One electron on the bare nuclei of CH₂FNO (SMILES NC(=O)F)

The 6 nuclei of CH₂FNO are fixed by this idealized Z-matrix, in bohr and degrees:
N1
C2 N1 2.55
O3 C2 2.3 N1 125
F4 C2 2.5 N1 117 O3 180
H5 N1 1.9 C2 119 O3 0
H6 N1 1.9 C2 121 O3 180
One nonrelativistic electron in ℝ³ has H = −½Δ − Σ Zᵢ/rᵢ in atomic units. We enclose the deepest levels of this ion, CH₂FNO³¹⁺.

Bounds are rounded outwards (lower ones down, upper ones up). Percentages come from the printed numbers.

Near a nucleus Z, the other 5 attract by Φ + U₁ + U₂ + …, where the multipole Uₗ has the angular mean square (Mₗrˡ)²/(2l+1), so M₁ is the field. Its 1s level should be near e = −Z²/2 − Φ. Distances are shown rounded, but all sums use them unrounded.
N1: Φ = 6/2.55 + 8/4.30 + 9/4.31 + 2×1/1.9 ≈ 7.355, so e ≈ −31.855. The fields, 0.92 from C2, 0.49 from F4, 0.43 from O3, 0.28 from H5 and 1 more, combine to M₁ = 1.45; M₂ = 0.519 and M₃ = 0.245.
C2: Φ = 7/2.55 + 8/2.3 + 9/2.5 + 1/3.85 + 1/3.89 ≈ 10.341, so e ≈ −28.341. The fields, 1.5 from O3, 1.4 from F4, 1.1 from N1, 0.068 from H5 and 1 more, combine to M₁ = 0.326; M₂ = 0.861 and M₃ = 0.541.
O3: Φ = 7/4.30 + 6/2.3 + 9/4.12 + 1/4.80 + 1/5.99 ≈ 6.798, so e ≈ −38.798. The fields, 1.1 from C2, 0.53 from F4, 0.38 from N1, 0.043 from H5 and 1 more, combine to M₁ = 1.97; M₂ = 0.631 and M₃ = 0.231.
F4: Φ = 7/4.31 + 6/2.5 + 8/4.12 + 1/6.03 + 1/4.70 ≈ 6.348, so e ≈ −46.848. The fields, 0.96 from C2, 0.47 from O3, 0.38 from N1, 0.045 from H6 and 1 more, combine to M₁ = 1.74; M₂ = 0.514 and M₃ = 0.170.

Cutting space into disjoint balls and their exterior, with Neumann conditions, lowers every level. For a nucleus alone in a ball of radius d, the slopes of hydrogen's regular s and p solutions at Zd give floors, in units of Z²: F (d = 1.1) has its first two levels above −0.501×81 and −0.142×81; O (d = 1) has its first two levels above −0.501×64 and −0.159×64; N (d = 0.8) has its first two levels above −0.503×49 and −0.181×49; C (d = 0.8) has its first two levels above −0.509×36 and −0.193×36; H (d = 0.5) has no level under −3.056. In C2's ball the others attract by at most Σ Z/(distance − 0.8) ≈ 7/1.75 + 8/1.5 + 9/1.7 + 1/3.05 + 1/3.09, which rounds up to 15.3. The exterior's potential is harmonic, so it is lowest on some ball's surface. For each ball, here are that attraction, the floors under its first two levels, and the floor under the potential on its surface.
ball | others | first | second | surface
N1 | 10.1 | −34.8 | −19.0 | −18.9
C2 | 15.3 | −33.7 | −22.3 | −22.8
O3 | 10.1 | −42.2 | −20.3 | −18.1
F4 | 9.7 | −50.3 | −21.3 | −17.9
H6 (the worst H) | 10.8 | −13.9 | – | −12.8
So at most 4 levels lie under ρ = −22.8, set by C2's surface, and the ground energy is at least −50.3, against −512 for the united atom.

With that count, Temple's lower bound lies about σ²/(−22.8 − e) under the energy of a trial function with variance σ². A plain 1s has σ² ≈ M₁²/Z² + 9M₂²/2Z⁴ + 45M₃²/Z⁶. The factor 1 + Σ Uₗ(1/(lZ²) + r/((l+1)Z)), over l ≤ L, cancels those multipoles and gains about 9M₁²/4Z⁴ + 15M₂²/2Z⁶ + 525M₃²/8Z⁸.
N1: σ² ≈ 1.45²/49 + 0.519²/534 + 0.245²/2614 ≈ 0.043, and with every remainder bounded it is at most 0.044, costing 0.044/9.06 = 0.0049. Polarizing gains 0.0020 + 1.7×10⁻⁵ + 6.8×10⁻⁷, and leaves σ² ≤ 0.00074, 7.1×10⁻⁵, 4.0×10⁻⁵ for L = 1, 2, 3.
C2: σ² ≈ 0.326²/36 + 0.861²/288 + 0.541²/1037 ≈ 0.0058, and with every remainder bounded it is at most 0.0061, costing 0.0061/5.54 = 0.0011. Polarizing gains 0.00018 + 0.00012 + 1.1×10⁻⁵, and leaves σ² ≤ 0.0031, 0.00039, 4.1×10⁻⁵ for L = 1, 2, 3.
O3: σ² ≈ 1.97²/64 + 0.631²/910 + 0.231²/5825 ≈ 0.061, and with every remainder bounded it is at most 0.061, costing 0.061/16.0 = 0.0038. Polarizing gains 0.0021 + 1.1×10⁻⁵ + 2.1×10⁻⁷, and leaves σ² ≤ 0.00065, 5.2×10⁻⁵, 3.8×10⁻⁵ for L = 1, 2, 3.
F4: σ² ≈ 1.74²/81 + 0.514²/1458 + 0.170²/11810 ≈ 0.038, and with every remainder bounded it is at most 0.038, costing 0.038/24.0 = 0.0016. Polarizing gains 0.0010 + 3.7×10⁻⁶ + 4.4×10⁻⁸, and leaves σ² ≤ 0.00025, 1.2×10⁻⁵, 8.5×10⁻⁶ for L = 1, 2, 3.

Lehmann's method treats the 4 functions together: if (H−λ)(H−ρ) is negative on the span of m of them, m levels lie between λ and ρ. Terms between sites are bounded by Cauchy–Schwarz. This and Ritz's upper bounds take 0.4 s of interval arithmetic. The table has each level's enclosure without polarization, its widths before rounding as L grows, and the best enclosure.
level | near | L=0 | widths at L=1, 2, 3 | best | width/Φ
1 | F4 | [−46.8496, −46.8480] | 1×10⁻⁵, 4×10⁻⁷, 3×10⁻⁷ | [−46.8490599, −46.8490595] | 6×10⁻⁶%
2 | O3 | [−38.8015, −38.7975] | 4×10⁻⁵, 3×10⁻⁶, 2×10⁻⁶ | [−38.799725, −38.799722] | 4×10⁻⁵%
3 | N1 | [−31.8595, −31.8546] | 8×10⁻⁵, 7×10⁻⁶, 4×10⁻⁶ | [−31.856656, −31.856651] | 7×10⁻⁵%
4 | C2 | [−28.3417, −28.3405] | 0.0006, 7×10⁻⁵, 9×10⁻⁶ | [−28.340846, −28.340836] | 0.0001%

To more digits O3's e is in [−38.7975782, −38.7975781], so level 2 lies between 0.00214 and 0.00215 below it. The balls' −50.3 was 7.4% too low.